Casimir inequalities for the spin-½ Heisenberg twisted AB₂ chain

Each cell n ∈ ℤ has spins aₙ, bₙ and cₙ of length ½ (ħ = 1), and

H = Σₙ [2 (aₙ·bₙ + cₙ·aₙ₊₁) + aₙ·cₙ + bₙ·aₙ₊₁].

Bound the ground-state energy per cell, e, in exact rationals by adding angular momenta.

Bounds and percentage ranges are rounded outwards (lower ends down, upper ends up), but a fraction's decimal after ≈ is rounded to the nearest. The gap and percentages come from the printed bounds.

Averaged over n, let x = ⟨aₙ·bₙ + cₙ·aₙ₊₁⟩/2 and y = ⟨aₙ·cₙ + bₙ·aₙ₊₁⟩/2, so that e = 4x + 2y. A block here is two groups of spins, with one coupling inside each and one between them. The pairs in a group of total length A add up to [A(A + 1) − Σs(s + 1)]/2, and groups of lengths A ≥ B have a scalar product in [−B(A + 1), AB]. A block's lowest level, averaged over its images under the lattice's symmetries, is a linear inequality on the means, and a linear program combines these.

Single bonds give x ≥ −3/4 and y ≥ −3/4, so e ≥ −3 − 3/2 = −9/2 = −4.5.

Blocks of three spins:
- a₂·(c₁ + b₂) ≥ −½×(1 + 1), so x ≥ −1/2 (the last optimum had −3/4).
- a₁·(b₁ + c₁) ≥ −½×(1 + 1), so x + y ≥ −1 (was −3/2).
Then e = 2x + 2(x + y) ≥ −1 − 2 = −3. An optimal point is x = −1/2, y = −1/2.

Blocks of four spins:
- a₂·(b₁ + c₁ + b₂) ≥ −½×(3/2 + 1), so 2x + y ≥ −5/4 (was −3/2).
Then e = 2(2x + y) ≥ −5/2 = −2.5. An optimal point is x = −5/12, y = −5/12. Such blocks of five or six gain nothing in x and y alone.

All two-group blocks of up to six among seven consecutive spins (ordered a₁, b₁, c₁, a₂, …), with 12 unknowns, stay at −5/2.

From above, take products of blocks in which two groups at full length are coupled to their least total spin. The projection theorem gives the moments, and a bond between blocks has their product. Periods of 1, 2 and 3 cells were searched.
- Single spins, repeated every cell: point a₁ up and b₁, c₁ down. Then x = −1/4 and y = −1/4, so e ≤ −3/2 = −1.5.
- Pairs: nothing lower was found.
- Up to five spins, repeated every cell: couple c₁ + b₂ (spin 1) with a₂ to total spin ½, pointing up, so that, for example, ⟨c₁·a₂⟩ = −1/2, ⟨cᶻ₁⟩ = 1/3 and ⟨aᶻ₂⟩ = −1/6. Then x = −1/2 and y = −1/18, so e ≤ −19/9 ≈ −2.1111.

Numerically, locally translation-invariant density matrices on 11 spins certify e ≥ −2.2963 (1 s for the best cluster tried), and a matrix-product state of bond dimension 32 certifies e ≤ −2.2948 (0.4 s). The gap between the rational bounds −5/2 and −19/9 is 0.389, about 17% of |e| ≈ 2.2948. By the numerical bounds, the rational lower bound's own error is 52 to 53% of that gap.

The matrix-product state has x = −0.455 and y = −0.237 (uncertified).

With coupling J on the y bonds, e = 4x + 2Jy. Other blocks then matter too:
- a₂·(b₁ + c₁ + b₂ + c₂) ≥ −½×(2 + 1), so x + y ≥ −3/4.
- a₂·(b₁ + c₂) ≥ −½×(1 + 1), so y ≥ −1/2.

J | optimal x, y | e ≥
0 to 2 | −1/2, −1/4 | −2 − (1/2)J
2 to 8 | −1/4, −1/2 | −1 − J